Inner projections for two particles on a sphere, with Lorentzian repulsion

Two spin-½ fermions on the surface of a sphere in ℝ³ have H = −½(∇₁² + ∇₂²) + V, with V = 8/(0.25 + r²) along the chord r, for unit radius. E is the lowest level of symmetry ³D°, whose states are functions of r times (x₁y₂ − x₂y₁)(z₁ + z₂) + (x₁z₂ − x₂z₁)(y₁ + y₂).

Bounds are rounded outwards (lower ones down, upper ones up). Gaps come from the printed numbers.

Write the state as f(r) times the free state with orbital momenta 1 and 2. On f, H = 4 + K + V, and means ⟨…⟩ have the weight r³(4 − r²)² on [0, 2]. Here Krᵏ = ¼k(k + 8) rᵏ − k(k + 2) rᵏ⁻², so Kr² = −8 + 5r² and Kr³ = −15r + (33/4)r³. Its levels are 0, 5, 12, … ⟨Krᵏ⟩ = 0 and ⟨r⟩ = 128/105 give ⟨r²⟩ = 8/5, ⟨r³⟩ = 512/231, ⟨r⁴⟩ = 16/5, ⟨r⁵⟩ = 2048/429, ⟨r⁶⟩ = 256/35, ⟨r⁷⟩ = 8192/715 and ⟨r⁸⟩ = 128/7.

Schwarz's inequality gives V ≥ |g⟩⟨g|/⟨g²/V⟩ for any g. Choosing g = (K − ε)f makes this weaker repulsion solvable: it lifts as many of K's levels above ε as the quadratic form G = ⟨fg⟩ + ⟨g²/V⟩ has negative directions. Try f = 1, with Kf = 0 and 1/V = (0.25 + r²)/8:
⟨(0.25 + r²)f²⟩ = ⟨1/4 + r²⟩ = 1/4 + 8/5 = 37/20.
So G = (37/160)ε² − ε, negative from 0 to 4.324. Hence E − 4 ≥ 4.324.

At ε = 4.422, one level must be lifted:
f = 1 + 3.2r² − 0.24r³
g = −30.022 + 3.6r + 1.8496r² − 0.91872r³
⟨fg⟩ ≈ ⟨−30.022 + 3.6r − 94.2208r² + 17.80656r³ + 5.05472r⁴ − 3.383808r⁵ + 0.2204928r⁶⟩ ≈ −135.2854
⟨g²/V⟩ ≈ ⟨28.16627 − 6.75495r + 109.5995r² − 24.87978r³ − 12.36198r⁴ + 8.453889r⁵ − 0.372844r⁶ − 0.4248161r⁷ + 0.1055058r⁸⟩ ≈ 135.2806.
G ≈ −0.0048 < 0, so E − 4 ≥ 4.422. Bazley's projection on 1, 2, 4, 8 and 16 of K's eigenfunctions gives 4.324, 4.4205, 4.422144, 4.42218304 and 4.422183261.

Building f from the first n of 1, r², r³, …, with Rayleigh–Ritz in the same, encloses E − 4. Gaps are relative to V's shift of this level, about 4.42.
n | lower | upper | gap | time
2 | 4.4205 | 4.4235 | 0.068% | 10 ms
3 | 4.422134 | 4.422203 | 0.0016% | 50 ms
4 | 4.4221823 | 4.4221835 | 2.7×10⁻⁵% | 10 ms
6 | 4.42218316 | 4.42218328 | 2.7×10⁻⁶% | 20 ms
8 | 4.4221832583 | 4.4221832620 | 8.4×10⁻⁸% | 30 ms
So, with Bazley's lower bound, 8.422183261 ≤ E ≤ 8.4221832620.